Blume–Capel model on the breathing kagome lattice, with J₁, J₂, J₃, J₄, J₄′ and D

The infinite breathing kagome lattice has sites (0,0), (2,0), (0,2), repeated with periods (5,0) and (0,5), with metric R² = x² + xy + y². Each site has a spin S = 0 or ±1, and H = Σ J SᵢSⱼ + Σ D Sᵢ², counting each pair once, with couplings labelled by symmetry class.

class | R² | example | pairs per site
1 | 4 | (0,0) to (2,0) | 1
2 | 9 | (−3,0) to (0,0) | 1
3 | 19 | (−3,0) to (0,2) | 2
4 | 25 | (0,0) to (5,0) | 2
4′ | 25 | (0,2) to (5,2) | 1

Bound the ground-state energy per site, E₀, for (J₁, J₂, J₃, J₄, J₄′, D) = (20, 3, 1, 6, −2, 10), (20, 10, 3, 6, 5, 1), (4, 1, 1, 3, −1, −1) and (6, 3, 1, 1, 1, 1).

With spatial averages Q = ⟨S²⟩ and C = ⟨SᵢSⱼ⟩, the energy per site is E = J₁C₁ + J₂C₂ + 2J₃C₃ + 2J₄C₄ + J₄′C₄′ + DQ. An inequality that holds in every state of a small cluster can be averaged over all the cluster's symmetry images. That makes it a linear constraint on these moments in any configuration, periodic or not. Below, a, b, c, … are the values on a cluster's sites, in order, and brackets give the classes of their pairs. Each step adds a constraint that the last optimum violates, and minimizes E again. The steps were picked from a wider search, with the final certificate known.

For (20, 3, 1, 6, −2, 10), E = 10Q + 20C₁ + 3C₂ + 2C₃ + 12C₄ − 2C₄′. Term by term, E ≥ −39 at the moments (Q, C₁, C₂, C₃, C₄, C₄′) = (0, −1, −1, −1, −1, 1).
On the pair a (0,2), b (5,2) [in class 4′], the integer N = b−a has ⟨N⟩ = 0 and ⟨N²⟩ = 2Q − 2C₄′, so N(N−1) ≥ 0 gives L₁ = Q − C₄′ ≥ 0. It was −1 at the last optimum; now linear programming gives E ≥ −37 at (0, −1, −1, −1, −1, 0).
On (0,0), (2,0) [in class 1], a² + b² + 2ab ≥ 0 in all 3² states, so L₂ = Q + C₁ ≥ 0. It was −1; now E ≥ −29 at (1, −1, −1, −1, −1, 1).
On the equilateral triangle a (0,0), b (2,0), c (0,2) [all pairs in class 1], ab + ac + bc ≥ −1 in all 3³ states, so L₃ = 1 + 3C₁ ≥ 0. It was −2; now E ≥ −21 at (1/3, −1/3, −1, −1, −1, 1/3).
On (0,0), (5,0), (0,2) [ac in class 1; bc in 3; ab in 4], a² + b² + 2ab + ac + bc ≥ 0 in all 3³ states, so L₄ = 2Q + C₁ + C₃ + 2C₄ ≥ 0. It was −8/3; now E ≥ −43/3 at (2/3, −1/3, −1, 1, −1, 2/3).
On a (0,0), b (2,0), c (5,0), d (0,2), e (0,5), add these lines, whose means follow the arrows:
  6a² + b² + c² + d² + e² → 10Q
  5(ab + ad) + 2bd → 12C₁
  2(bc + de) → 4C₂
  2(be + cd) → 4C₃
  5(ac + ae) → 10C₄
  2ce → 2C₄′
Over 3⁵ states the least sum is 0, so L₅ = 5Q + 6C₁ + 2C₂ + 2C₃ + 5C₄ + C₄′ ≥ 0. It was −3; now E ≥ −61/6 at (1, −1/3, −1/2, 1, −1, 1).
On (0,−3), (−5,0), (0,0) [ac in 2; ab in 3; bc in 4], −ab − ac + bc ≥ −1 in all 3³ states, so L₆ = 1 − C₂ − C₃ + C₄ ≥ 0. It was −1/2; now E ≥ −200/21 at (1, −1/3, −6/7, 1, −6/7, 1).
On a (0,0), b (2,0), c (5,0), d (0,2), e (5,2), f (0,5), add:
  2(a² + d²) → 4Q
  4ad + 2(ab + bd + ce) → 10C₁
  2df → 2C₂
  bf − (be + ef) → −C₃
  2(ac + af) → 4C₄
  −2de → −2C₄′
Over 3⁶ states the least sum is −3, so L₇ = 3 + 4Q + 10C₁ + 2C₂ − C₃ + 4C₄ − 2C₄′ ≥ 0. It was −94/21; now E ≥ −259/39 at (1, −1/3, 11/39, −1/13, −31/39, 22/39).
On the sites of L₄, ab + ac + bc ≥ −1 in all 3³ states, so L₈ = 1 + C₁ + C₃ + C₄ ≥ 0. It was −8/39; now E ≥ −19/3 at (5/6, −1/3, 1/3, 0, −2/3, 1/2).
The certificate is E + 19/3 = (7/12)L₃ + (5/4)L₄ + (1/2)L₅ + (1/2)L₆ + (5/4)L₇ + (3/2)L₈, in which no term is negative. From above, a search of periodic cells suggests S = 0 at (0,0), (5,5); S = −1 at (−3,0), (0,2), (5,2), (−3,5), (0,5); otherwise S = +1, with periods (10,0), (0,10) (12-site cell). Per cell SᵢSⱼ sums to −4 over 12, 4 over 12, 0 over 24, −16 over 24 and 6 over 12 pairs, which matches the optimum, so E₀ = −19/3.
Relative to the ordering energy (a uniformly random configuration’s energy minus this one’s), 20/3 + 19/3 = 13, the gap went 251%, 236%, 174%, 113%, 62%, 29%, 25%, 2.4%, 0, and dropping one constraint reopens it to 3.8% (L₃), 2.6% (L₄), 13% (L₅), 3.4% (L₆), 25% (L₇) or 2.4% (L₈). As C₃ = (3/16)L₃ + (7/16)L₄ − (1/8)L₅ − (3/8)L₆ − (1/16)L₇ + (3/8)L₈, any configuration within ε of E₀ has −(3/4)ε ≤ C₃ ≤ (7/20)ε.

For (20, 10, 3, 6, 5, 1), E = Q + 20C₁ + 10C₂ + 6C₃ + 12C₄ + 5C₄′. With L₁ to L₈, E ≥ −328/15 at (1, −1/3, −1, −1, 2/5, −1).
On (0,−3), (−3,0), (0,0) [all pairs in class 2], ab + ac + bc ≥ −1 in all 3³ states, so L₉ = 1 + 3C₂ ≥ 0. It was −2; now E ≥ −18 at (1, −1/3, −1/3, −2/3, 0, −1).
On (5,0), (0,2), (2,5) [all pairs in class 3], ab + ac + bc ≥ −1 in all 3³ states, so L₁₀ = 1 + 3C₃ ≥ 0. It was −1; now E ≥ −88/5 at (1, −1/3, −1/3, −1/3, −2/15, −1).
On (0,0), (5,0), (0,5) [ab, ac in 4; bc in 4′], ab + ac + bc ≥ −1 in all 3³ states, so L₁₁ = 1 + 2C₄ + C₄′ ≥ 0. It was −4/15; now E ≥ −148/9 at (1, −1/3, −1/3, −1/3, −2/9, −5/9).
On the sites of L₅, add:
  ab + ad + bd → 3C₁
  bc + de → 2C₂
  be + cd → 2C₃
  ac + ae → 2C₄
  ce → C₄′
Over 3⁵ states the least sum is −2, so L₁₂ = 2 + 3C₁ + 2C₂ + 2C₃ + 2C₄ + C₄′ ≥ 0. It was −4/3; now E ≥ −79/6 at (13/14, −1/3, −1/3, 1/3, −23/42, 2/21).
On a (0,−3), b (5,−3), c (−3,0), d (0,0), e (2,0), f (0,2), add:
  2e² → 2Q
  4(de + ef) + 3df → 11C₁
  2(ad + be + cd) + ac → 7C₂
  2ae + bd + cf → 4C₃
  2(af + bf + ce) → 6C₄
  ab → C₄′
Over 3⁶ states the least sum is −5, so L₁₃ = 5 + 2Q + 11C₁ + 7C₂ + 4C₃ + 6C₄ + C₄′ ≥ 0. It was −1; now E ≥ −38/3 at (5/7, −1/3, −1/3, 1/3, −4/21, −13/21).
The certificate is E + 38/3 = (17/6)L₃ + (5/6)L₉ + (5/2)L₁₁ + 2L₁₂ + (1/2)L₁₃. Take S = −1 where 2x + y ≡ 0, 7, 9 mod 10; otherwise S = +1 (6-site cell). Per cell SᵢSⱼ sums to −2 over 6, −2 over 6, 4 over 12, −4 over 12 and −2 over 6 pairs, and the moments are (1, −1/3, −1/3, 1/3, −1/3, −1/3), so E₀ = −38/3.
Relative to the ordering energy, 2/3 + 38/3 = 40/3, the gap went 69%, 40%, 37%, 28%, 3.8%, 0, and dropping one constraint reopens it to 25% (L₃), 8.3% (L₉), 18% (L₁₁), 11% (L₁₂) or 3.8% (L₁₃). The simpler choice of S = 0 everywhere has moments (0, 0, 0, 0, 0, 0), so the certificate's nonzero terms are L₃ = 1, L₉ = 1, L₁₁ = 1, L₁₂ = 2 and L₁₃ = 5, and it lies (17/6)·1 + (5/6)·1 + (5/2)·1 + 2·2 + (1/2)·5 = 38/3 above the lower bound.

For (4, 1, 1, 3, −1, −1), E = −Q + 4C₁ + C₂ + 2C₃ + 6C₄ − C₄′. With L₁ to L₁₃, E ≥ −25/3 at (1, −1/21, −5/21, 1/21, −1, 1).
On (−3,0), (0,0), (2,0) [bc in 1; ab in 2; ac in 4], ab + ac + bc ≥ −1 in all 3³ states, so L₁₄ = 1 + C₁ + C₂ + C₄ ≥ 0. It was −2/7; now E ≥ −8 at (1, 0, 0, 0, −1, 1).
The certificate is E + 8 = (1/2)L₆ + (5/2)L₈ + (3/2)L₁₄ + (1 − Q) + (3/2)(1 + C₄) + (1 − C₄′). Take S = −1 at (0,0), (2,0), (0,2), (5,2), (2,5), (5,5); otherwise S = +1, with periods (10,0), (0,10) (12-site cell). Per cell SᵢSⱼ sums to 0 over 12, 0 over 12, 0 over 24, −24 over 24 and 12 over 12 pairs, which matches the optimum, so E₀ = −8.
Relative to the ordering energy, −2/3 + 8 = 22/3, the gap went 4.5%, 0, and dropping one constraint reopens it to 1.5% (L₆), 0.97% (L₈) or 4.5% (L₁₄). For general couplings the multipliers are (J₁ − J₂ − 2J₃)/2 on L₆, (J₁ − J₂ + 2J₃)/2 on L₈, (J₁ + J₂ − 2J₃)/2 on L₁₄, −D on (1 − Q), (J₂ + 2J₃ + 4J₄ − 3J₁)/2 on (1 + C₄) and −J₄′ on (1 − C₄′). Varying J₄ alone, the proof holds for J₄ ≥ 9/4.

For (6, 3, 1, 1, 1, 1), E = Q + 6C₁ + 3C₂ + 2C₃ + 2C₄ + C₄′. With L₁ to L₁₄, E ≥ −3 at (1/3, −1/3, −1/3, −1/3, 4/9, −5/9).
On a (0,0), b (2,0), c (5,0), d (7,0), e (0,2), f (5,2), g (0,5), k (2,5), l (0,7), add:
  b² + c² + e² + f² + g² + k² → 6Q
  2(be + cf + gk) + ab + ae + cd + df + gl + kl → 12C₁
  3(bc + eg + fk) → 9C₂
  2(bf + bg + ce + ck + ek + fg) → 12C₃
  ac + ag + bd + dk + el + fl → 6C₄
  2(bk + cg + ef) → 6C₄′
Over 3⁹ states the least sum is −3, so L₁₅ = 1 + 2Q + 4C₁ + 3C₂ + 4C₃ + 2C₄ + 2C₄′ ≥ 0. It was −20/9; now E ≥ −23/9 at (13/18, −1/3, −1/3, 13/36, −2/9, −5/9).
On a (0,−5), b (2,−5), c (0,−3), d (−5,0), e (−3,0), f (0,0), g (2,0), k (−5,2), l (0,2), add:
  2(c² + e² + f²) + a² + b² + d² + g² + k² + l² → 12Q
  4(ac + bc + de + ek + fg + fl) + 2(ab + dk + gl) → 30C₁
  7(ce + cf + ef) → 21C₂
  2(ae + bf + cd + cg + el + fk) → 12C₃
  3(af + be + ck + cl + df + eg) → 18C₄
  2(ad + bg + kl) → 6C₄′
Over 3⁹ states the least sum is −9, so L₁₆ = 3 + 4Q + 10C₁ + 7C₂ + 4C₃ + 6C₄ + 2C₄′ ≥ 0. It was −7/9; now E ≥ −22/9 at (8/9, −1/3, −1/3, 0, −1/9, −1/9).
The certificate is E + 22/9 = (8/9)L₃ + (2/9)L₉ + (1/3)L₁₂ + (1/6)L₁₅ + (1/6)L₁₆. Take S = 0 where x − y ≡ 0, 15 mod 30; S = −1 for 2, 3, 5, 12, 13, 20, 22, 23; otherwise S = +1 (18-site cell). Per cell SᵢSⱼ sums to −6 over 18, −6 over 18, 12 over 36, −4 over 36 and −14 over 18 pairs, and the moments are (8/9, −1/3, −1/3, 1/3, −1/9, −7/9), so E₀ = −22/9.
Relative to the ordering energy, 2/3 + 22/9 = 28/9, the gap went 18%, 3.6%, 0, and dropping one constraint reopens it to 55% (L₃), 13% (L₉), 1.8% (L₁₂), 13% (L₁₅) or 3.6% (L₁₆). The simpler choice of S = −1 where 2x + y ≡ 0, 9 mod 10; S = +1 for 4, 5; otherwise S = 0 (6-site cell) has moments (2/3, −1/3, −1/3, 1/3, 0, −2/3), so the certificate's nonzero term is L₁₂ = 1/3, and it lies (1/3)·(1/3) = 1/9 above the lower bound.

The searches whose results were kept took 1 s.